The 4fφ level of ClH¹⁷⁺ at R = 0.6 bohr

An electron in ℝ³ has H = −½Δ − 17/r_A − 1/r_B in atomic units, with A and B fixed 0.6 apart. In ξ = (r_A+r_B)/0.6 and η = (r_B−r_A)/0.6, 4fφ has axial angular momentum m = 3, no node in ξ and no node in η. We enclose the 4fφ eigenvalue E.

Bounds are rounded outwards (lower ones down, upper ones up). Gaps and percentages come from the printed numbers, unless stated otherwise.

At R = 0 the level is the 4f state of charge 18, at −81/8. At large R, 4fφ becomes A's n = 4 parabolic state with n₁ = 0, n₂ = 0, at −289/32. The united-atom series −81/8 + (153/224)R² estimates −9.879, without proof.

With E = −(50/9)p², 2r_Ar_B(H−E) splits into
X = −∂(ξ²−1)∂ + 9/(ξ²−1) + p²(ξ²−1) − 10.8ξ on ξ > 1 and Y = −∂(1−η²)∂ + 9/(1−η²) + p²(1−η²) − 9.6η on |η| < 1.
Let α be X's lowest eigenvalue, and β Y's lowest. Both grow with p, and they cancel at the p of 4fφ. So any p and λ with α ≥ λ ≥ −β prove E ≥ −(50/9)p², and the reverse inequalities prove the reverse.

For a lower bound take p = 1.345 and λ = −12.2, and put ν = 10.8/2p = 1080/269 and x = 2.69(ξ−1). Expand in Laguerre functions, f = x^(3/2) e^(−x/2) Σ cₖLₖ⁽³⁾(x), whose squared norms go as the binomials C(k+3,3). X is the diagonal 5.38(k+2) − ν(ν−1) − 10.8, plus D†D with D = x d/dx + x/2 − 811/269, minus 12.105/(x+5.38). D†D is a sum of squares that link neighbouring k. The last term is −9/4 plus more squares, since f²x/(x+5.38) is the minimum of (f−d)² + xd²/5.38 over a second series d with coefficients dₖ. Dropping the squares that reach k ≥ 2 can only lower X + 12.2. It leaves a diagonal tail ≥ 8.56 and this form, exact in the proof and rounded here:
−2.194c₀² + 12.74c₁² + (1.515c₀ + 4c₁)² + 2.25(c₀ − d₀)² + 9(c₁ − d₁)² + 1.673(d₀ − d₁)².
Gaussian elimination, here and below on the exact form, gives the pivots 3.92 (d₀), 1.06 (c₀), 9.09 (d₁), 1.74 (c₁). Each negative one counts an eigenvalue under λ, and with no negative pivot, α ≥ −12.2.

On series Σ (2l+1)uₗPₗ⁽³⁾(η) of associated Legendre functions, Y − 12.2 has the form Σ C(l+3,6)[(2l+1)(l²+l−21.8)uₗ² + 9.6(l+4)(uₗ−uₗ₊₁)² + 1.809025(l+4)(l+5)(uₗ−uₗ₊₂)²/(2l+3)]. Dropping the squares that reach l ≥ 7 leaves a tail ≥ 34.2 and this symmetric 4×4 band matrix:
l | diagonal | to l+1 | to l+2 | pivot
3 | 9.856 | −67.2 | −11.26 | 9.86
4 | 574.3 | −537.6 | −82.89 | 116
5 | 5494 | −2419 | – | 2230
6 | 24560 | – | – | 20840
With no negative pivot, β ≥ 12.2 and E ≥ −(50/9)(1.345)² ≥ −10.06.

For an upper bound keep every square, but set the coefficients with k ≥ 2 or l ≥ 7 to zero, which can only raise α and β. At p = 1.335, λ = −12.3 and ν = 360/89, X + 12.3 gives
−2.387c₀² + 11.81c₁² + (1.545c₀ + 4c₁)² + 4(0.5449c₁)² + 2.25(c₀ − d₀)² + 9(c₁ − d₁)² + 1.685(d₀ − d₁)² + 8.427d₁²,
which is about −0.75 at (d₀, c₀, d₁, c₁) = (3, 6, 0, −1), so α < −12.3. Y − 12.3 gives Σ C(l+3,6)[(2l+1)(l²+l−21.9)uₗ² + 9.6(l+4)(uₗ−uₗ₊₁)² + 1.782225(l+4)(l+5)(uₗ−uₗ₊₂)²/(2l+3)], which is about −1142 at (u₃, u₄, u₅, u₆) = (200, 27, 3, 0). So β < 12.3 and E < −9.90.

Keeping N Laguerre and L Legendre terms, and tuning p, gives these bounds on E. The spreads are the distances between the two bounds on α, and on β, at the true p.
N | L | α spread | β spread | lower | upper | gap/(−E) | time
0 | 0 | – | – | −21.1 | none | – | 7 ms
2 | 2 | 0.05 | 4 | −12.8 | −9.8 | 30% | 10 ms
2 | 4 | 0.05 | 0.01 | −9.969 | −9.936 | 0.33% | 80 ms
3 | 6 | 0.0002 | 6×10⁻⁶ | −9.94436 | −9.94422 | 0.0014% | 10 ms
4 | 6 | 6×10⁻⁶ | 6×10⁻⁶ | −9.9442756 | −9.9442687 | 6.9×10⁻⁵% | 40 ms
5 | 8 | 4×10⁻⁷ | 7×10⁻¹⁰ | −9.94427023 | −9.94427001 | 2.2×10⁻⁶% | 10 ms
The first row, with no squares, solves 8p + 5.4/p − 29.16/p² = 10.65. With long cuts but one whole group of squares omitted, the bound is −16.4 without 9.6(1−η) (65% too low), −10.93 without p²(1−η²) (9.9% too low), −10.66 without D†D (7.2% too low) and −10.56 without the differences of the dₖ (6.2% too low). The estimate −9.879 was 0.66% too high.

Uncertified, the eigenfunctions of X and Y for 4fφ have ⟨ξ⟩ = 3.049, ⟨ξ²⟩ = 10.18, ⟨η⟩ = 0.255 and ⟨η²⟩ = 0.160. So ⟨1/r_A⟩ = (10/3)(3.049 + 0.255)/(10.18 − 0.160) = 1.10, ⟨1/r_B⟩ = (10/3)(3.049 − 0.255)/(10.18 − 0.160) = 0.929. Their unrounded values give ⟨−½Δ⟩ = 9.67 and, by the virial theorem, dE/dR = 0.45.

Stretching ClH¹⁷⁺ in 4fφ, cuts that reach a gap of 0.01% before rounding give:
R | p | N | L | E
0.3 | 0.67 | 3 | 4 | [−10.070, −10.068]
0.6 | 1.3 | 3 | 5 | [−9.9446, −9.9442]
1 | 2.2 | 3 | 6 | [−9.7702, −9.7697]
1.5 | 3.3 | 3 | 7 | [−9.6022, −9.6015]
2.5 | 5.4 | 3 | 9 | [−9.4080, −9.4073]
5 | 11 | 2 | 13 | [−9.2288, −9.2279]